A quantum dot of 24 unit cubes in four layers

Layer 1:
· · · · · ·
· A · · · ·
· · · · · ·
B C D E F ·
· · · · · ·

Layer 2:
· G · · · ·
· H · · I ·
· J K L M N
· · O P Q R
· · · · S ·

Layer 3:
· · · · · ·
· · · · · ·
· · · T U ·
· · · · V W
· · · · · ·

Layer 4:
· · · · · ·
· · · · · ·
· · · · · ·
· · · · X ·
· · · · · ·

Layers are stacked along z, with x to the right and y up the page. Bound the lowest eigenvalue λ of the continuum −∇² in the union of A to X, with ψ = 0 on its surface. How is the kinetic energy shared between the directions?

Bounds, including the ranges in percent, are rounded outwards (lower ones down, upper ones up). Gaps and those ranges come from the printed bounds.

Enlarging the dot lowers λ, so the enclosing 6×5×4 box gives λ ≥ π²(1/36 + 1/25 + 1/16) ≥ 1.285. The ball of the same volume 24, with a radius just under 1.7895, lies lower too (Faber–Krahn), so λ ≥ π²/1.7895² ≥ 3.082. Along a wall-to-wall chord of length ℓ, the kinetic energy is at least π²/ℓ² per unit probability. Summed over the axis-parallel chords through a point, 1/ℓ² is 1/16 + 1/16 + 1/16 = 3/16 in Q; 1/25 + 1/16 + 1/4 = 141/400 in M; 1/25 + 1/4 + 1/4 = 27/50 in L; 1/16 + 1/4 + 1/4 = 9/16 in O, P, R and V; 1/4 + 1/4 + 1/4 = 3/4 in U; 1/25 + 1/16 + 1 = 441/400 in F; and no less in A, B, C, D, E, G, H, I, J, K, N, S, T, W and X. So λ ≥ 3π²/16 ≥ 1.850.

A plane section, which costs at least its own lowest level (certified separately), can replace two of the chords. Each cube then pays for its section and for the chord normal to it.

normal | sections and their lower bounds | a cheapest cube | λ ≥
x | FIMQSUVX 4.00; AGHJ 8.10; ELPT 8.58; DKO, NRW 9.58; B, C 19.73 | F: 4.00 + π²/25 | 4.39
y | BCDEFOPQRVWX 3.11; JKLMNTU 4.48; AH 12.33; G, I, S 19.73 | Q: 3.11 + π²/16 | 3.72
z | GHIJKLMNOPQRS 2.68; TUVW 8.58; BCDEF 10.26; A, X 19.73 | Q: 2.68 + π²/16 | 3.29

The inscribed 4×2×1 box KLMNOPQR gives λ ≤ 21π²/16 ≤ 12.96. A better trial state mixes the normalized ground states of four boxes, each extended by zero: u₁ on KLMNOPQR (4×2×1, level 12.96), u₂ on DEFOPQ (3×1×2, level 13.44), u₃ on LMTU (2×1×2, level 14.81) and u₄ on MQUV (1×2×2, level 14.81). Where they overlap, (∫uᵢuⱼ, ∫∇uᵢ·∇uⱼ) is (0.321, 1.79) for u₁u₂; (0.305, 1.70) for u₁u₃; (0.347, 1.94) for u₁u₄; (0.0684, 0.0751) for u₂u₄; (0.360, 2.67) for u₃u₄. These are rounded to the safe side, and ψ = 10u₁ + 6u₂ + 5u₃ + 6u₄ has ∫ψ² ≥ 334.1848 and ∫|∇ψ|² ≤ 3466.4572, so λ ≤ 10.38.

Hersch's method gives each shared face its own number p, and adds p∫ψ² over that face to the energy on one side and −p∫ψ² on the other, which changes nothing in total. Each cube then separates into intervals with these Robin coefficients at their ends (∞ at walls), and λ is at least the lowest cube's level. The table gives each interval's two coefficients and its ground state, with rounded constants and coordinates measured within the cube, and adds up the exact levels, each rounded down.

cube | x ends: ground state | y | z | level ≥
A | (∞, ∞): sin(πx) | (∞, ∞): sin(πy) | (∞, −3.6): sinh(3.59z) | 9.86 + 9.86 − 12.93 = 6.79
B | (∞, −3.6): sinh(3.59x) | (∞, ∞): sin(πy) | (∞, ∞): sin(πz) | −12.93 + 9.86 + 9.86 = 6.79
C | (3.6, −3.6): exp(3.6x) | (∞, ∞): sin(πy) | (∞, ∞): sin(πz) | −12.96 + 9.86 + 9.86 = 6.76
D | (3.6, −1.4): sinh(1.31x + 0.38) | (∞, ∞): sin(πy) | (∞, −1.4): sinh(1.14z) | −1.71 + 9.86 − 1.31 = 6.84
E | (1.4, −0.4): sin(0.573x + 0.39) | (∞, ∞): sin(πy) | (∞, −1.9): sinh(1.80z) | 0.32 + 9.86 − 3.24 = 6.94
F | (0.4, ∞): sin(1.79(1−x)) | (∞, ∞): sin(πy) | (∞, −2.5): sinh(2.46z) | 3.20 + 9.86 − 6.08 = 6.98
G | (∞, ∞): sin(πx) | (−3.6, ∞): sinh(3.59(1−y)) | (∞, ∞): sin(πz) | 9.86 − 12.93 + 9.86 = 6.79
H | (∞, ∞): sin(πx) | (−3, 3.6): sinh(3.00(1−y) + 1.2) | (3.6, ∞): sin(2.53(1−z)) | 9.86 − 9.00 + 6.39 = 7.25
I | (∞, ∞): sin(πx) | (−3.6, ∞): sinh(3.59(1−y)) | (∞, ∞): sin(πz) | 9.86 − 12.93 + 9.86 = 6.79
J | (∞, −3): sinh(2.98x) | (∞, 3): sin(2.46y) | (∞, ∞): sin(πz) | −8.91 + 6.03 + 9.86 = 6.98
K | (3, −2.1): sinh(2.09x + 0.86) | (−0.5, ∞): sin(1.17(1−y)) | (∞, ∞): sin(πz) | −4.37 + 1.35 + 9.86 = 6.84
L | (2.1, −0.7): sinh(0.219x + 0.10) | (−0.2, ∞): sin(1.43(1−y)) | (∞, 1.5): sin(2.17z) | −0.05 + 2.05 + 4.72 = 6.72
M | (0.7, 1.8): cos(1.38x − 0.47) | (−0.4, 3.6): sin(0.909(1−y) + 0.25) | (∞, 1): sin(2.03z) | 1.91 + 0.82 + 4.11 = 6.84
N | (−1.8, ∞): sinh(1.68(1−x)) | (−1.1, ∞): sinh(0.553(1−y)) | (∞, ∞): sin(πz) | −2.82 − 0.31 + 9.86 = 6.73
O | (∞, −1.3): sinh(0.978x) | (∞, 0.5): sin(1.84y) | (1.4, ∞): sin(2.15(1−z)) | −0.96 + 3.37 + 4.61 = 7.02
P | (1.3, −1.1): sinh(1.08x + 1.2) | (∞, 0.2): sin(1.69y) | (1.9, ∞): sin(2.27(1−z)) | −1.16 + 2.85 + 5.14 = 6.83
Q | (1.1, 1.5): cos(1.45x − 0.65) | (3.6, 0.4): sin(1.45y + 0.38) | (2.5, 1.1): sin(1.60z + 0.57) | 2.10 + 2.11 + 2.56 = 6.77
R | (−1.5, ∞): sinh(1.29(1−x)) | (∞, 1.1): sin(2.06y) | (∞, 1.1): sin(2.06z) | −1.66 + 4.24 + 4.24 = 6.82
S | (∞, ∞): sin(πx) | (∞, −3.6): sinh(3.59y) | (∞, ∞): sin(πz) | 9.86 − 12.93 + 9.86 = 6.79
T | (∞, −1.4): sinh(1.14x) | (∞, ∞): sin(πy) | (−1.5, ∞): sinh(1.29(1−z)) | −1.31 + 9.86 − 1.66 = 6.89
U | (1.4, ∞): sin(2.15(1−x)) | (−0.1, ∞): sin(1.50(1−y)) | (−1, ∞): (1−z) | 4.61 + 2.26 = 6.87
V | (∞, 1.8): sin(2.25x) | (∞, 0.1): sin(1.63y) | (−1.1, 3.6): sinh(0.903(1−z) + 0.26) | 5.04 + 2.66 − 0.82 = 6.88
W | (−1.8, ∞): sinh(1.68(1−x)) | (∞, ∞): sin(πy) | (−1.1, ∞): sinh(0.553(1−z)) | −2.82 + 9.86 − 0.31 = 6.73
X | (∞, ∞): sin(πx) | (∞, ∞): sin(πy) | (−3.6, ∞): sinh(3.59(1−z)) | 9.86 + 9.86 − 12.93 = 6.79

Hence λ ≥ 6.72, set by L, which beats the planes' 4.39. Subdividing tightens this. Each row below uses the optimal p on its grid for the lower bound, and Rayleigh–Ritz with piecewise triquadratic functions for the upper one. Graded parts grow as 1:3:5 from both ends.

parts per side | numbers p | functions | lower | upper | gap/upper | time
1 | 31 | 63 | 6.83 | 8.45 | 19% | 10 ms
2 equal | 412 | 951 | 7.24 | 8.22 | 12% | 60 ms
4 equal | 3952 | 9807 | 7.62 | 8.12 | 6.2% | 0.8 s
4 graded | 3952 | 9807 | 7.74 | 8.08 | 4.2% | 0.6 s
6 graded | 14076 | 35783 | 7.88 | 8.06 | 2.2% | 6.9 s

Let T be the ground state's kinetic energy along one axis. Multiplying that term by t is the same as dividing lengths along the axis by √t, and the new level is at most 8.06 + (t − 1)T.

axis | t | lower | upper | hence
x | 0.64 | 6.92 | 7.22 | T ≤ 3.17
x | 1.44 | 8.46 | 8.82 | T ≥ 0.909
y | 0.64 | 6.64 | 6.94 | T ≤ 3.95
y | 1.44 | 8.83 | 9.19 | T ≥ 1.75
z | 0.64 | 6.46 | 6.72 | T ≤ 4.45
z | 1.44 | 8.96 | 9.35 | T ≥ 2.04

With 7.88 ≤ λ ≤ 8.06, T is 11% to 41% of λ along x (the best trial state has 24.6%), 21% to 51% of λ along y (the best trial state has 34.8%) and 25% to 57% of λ along z (the best trial state has 40.6%).